A Schur complement for the three-state quantum Potts model on an open chain of three sites

The bonds ⟨ij⟩ are 1–2, 2–3. Each site has one of three colours. A bond with equal colours has energy J, and each change of one site's colour has amplitude −h. Enclose the lowest eigenvalue E₀ for
  (a) J = −4; h = 1
  (b) J = 4; h = 1 on site 2 and 3 elsewhere
  (c) J = −4; h = 3

Bounds, including intermediate ones, are rounded outwards (lower ones down, upper ones up). Percentages come from the rounded numbers as printed.

(a) No off-diagonal element is positive, so by Perron–Frobenius some ground state is nonnegative and has every symmetry. Up to the site permutation (1 3), and renaming the colours, the amplitudes (with their weights) are ψ₁ on AAA (3), ψ₂ on AAB (12), ψ₃ on ABA (6), ψ₄ on ABC (6). The weight w counts the configurations that share an amplitude. H is symmetric for the squared norm Σ wψ², and ⟨H⟩ = Σ wψ(Hψ)/Σ wψ². On the amplitudes, H acts as
  (Hψ)₁ = −8ψ₁ − 4ψ₂ − 2ψ₃
  (Hψ)₂ = −ψ₁ − 6ψ₂ − ψ₃ − 2ψ₄
  (Hψ)₃ = −ψ₁ − 2ψ₂ − ψ₃ − 2ψ₄
  (Hψ)₄ = −4ψ₂ − 2ψ₃

Single out ψ₁, which has the lowest diagonal entry. Call its index a, and write Hₐₖ for the coefficient of ψₖ in (Hψ)ₐ. The block Q of the other amplitudes has no positive off-diagonal element. So for any positive vector u, it exceeds the diagonal matrix of the ratios dₖ = (Qu)ₖ/uₖ by a sum of squares. Eliminating those amplitudes then proves H ≥ E, if E is below every dₖ and Σₖ HₐₖHₖₐ/(dₖ − E) ≤ Hₐₐ − E. With u = (1, …, 1) the ratios are −9, −5, −6, and E = −10.71 passes:
  4/(−9 + 10.71) + 2/(−5 + 10.71) ≤ 2.6895 ≤ −8 + 10.71 = 2.71.

With u = (3, 2, 2) the ratios are −8, −6, −8, and E = −10.25 passes:
  4/(−8 + 10.25) + 2/(−6 + 10.25) ≤ 2.2484 ≤ −8 + 10.25 = 2.25.

For an upper bound, ψ = (20, 8, 5, 4) has Hψ = (−202, −81, −49, −42) and ⟨H⟩ = (−12120 − 7776 − 1470 − 1008)/(1200 + 768 + 150 + 96) = −1243/123 ≤ −10.1056. Second-order perturbation theory, Hₐₐ − Σₖ HₐₖHₖₐ/(Hₖₖ − Hₐₐ), gives −8 − 2 − 2/7 ≈ −10.286, provably too low.

Hence −10.25 ≤ E₀ ≤ −10.1056, a gap of 6.9% of the trial energy's depth below the best unsymmetrized configuration (at −8). Numerically (uncertified) E₀ ≈ −10.1069, so the lower bound has over 99% of the slack.

(b) Now
  (Hψ)₁ = 8ψ₁ − 12ψ₂ − 2ψ₃
  (Hψ)₂ = −3ψ₁ − 3ψ₃ − 4ψ₄
  (Hψ)₃ = −ψ₁ − 6ψ₂ − ψ₃ − 6ψ₄
  (Hψ)₄ = −8ψ₂ − 6ψ₃

Single out ψ₃. With u = (1, …, 1) the ratios are −4, −7, −8, and E = −12.56 passes:
  2/(−4 + 12.56) + 18/(−7 + 12.56) + 36/(−8 + 12.56) ≤ 11.3658 ≤ −1 + 12.56 = 11.56.

With u = (6, 8, 11) the ratios are −8, −31/4, −64/11, and E = −11.86 passes:
  2/(−8 + 11.86) + 18/(−31/4 + 11.86) + 36/(−64/11 + 11.86) ≤ 10.8562 ≤ −1 + 11.86 = 10.86.

For an upper bound, ψ = (4, 5, 7, 7) has Hψ = (−42, −61, −83, −82) and ⟨H⟩ = (−504 − 3660 − 3486 − 3444)/(48 + 300 + 294 + 294) = −1849/156 ≤ −11.8525. Second-order perturbation theory gives −1 − 2/9 − 18 − 36 ≈ −55.222, provably too low.

Hence −11.86 ≤ E₀ ≤ −11.8525, a gap of 0.063% of the trial energy's depth below the best unsymmetrized configuration (at 0). Numerically E₀ ≈ −11.85840, so the upper bound has 79% of the slack.

(c) Now
  (Hψ)₁ = −8ψ₁ − 12ψ₂ − 6ψ₃
  (Hψ)₂ = −3ψ₁ − 10ψ₂ − 3ψ₃ − 6ψ₄
  (Hψ)₃ = −3ψ₁ − 6ψ₂ − 3ψ₃ − 6ψ₄
  (Hψ)₄ = −12ψ₂ − 6ψ₃

Single out ψ₂. With u = (1, …, 1) the ratios are −14, −12, −6, and E = −21.43 passes:
  36/(−14 + 21.43) + 18/(−12 + 21.43) + 72/(−6 + 21.43) ≤ 11.4203 ≤ −10 + 21.43 = 11.43.

With u = (8, 5, 5) the ratios are −47/4, −69/5, −6, and E = −21.1 passes:
  36/(−47/4 + 21.1) + 18/(−69/5 + 21.1) + 72/(−6 + 21.1) ≤ 11.0843 ≤ −10 + 21.1 = 11.1.

For an upper bound, ψ = (6, 5, 4, 4) has Hψ = (−132, −104, −84, −84) and ⟨H⟩ = (−2376 − 6240 − 2016 − 2016)/(108 + 300 + 96 + 96) = −21.08. Second-order perturbation theory gives −10 − 18 − 18/7 − 36/5 ≈ −37.771, provably too low.

Hence −21.1 ≤ E₀ ≤ −21.08, a gap of 0.15% of the trial energy's depth below the best unsymmetrized configuration (at −8). Numerically E₀ ≈ −21.0918, so the upper bound has 59% of the slack.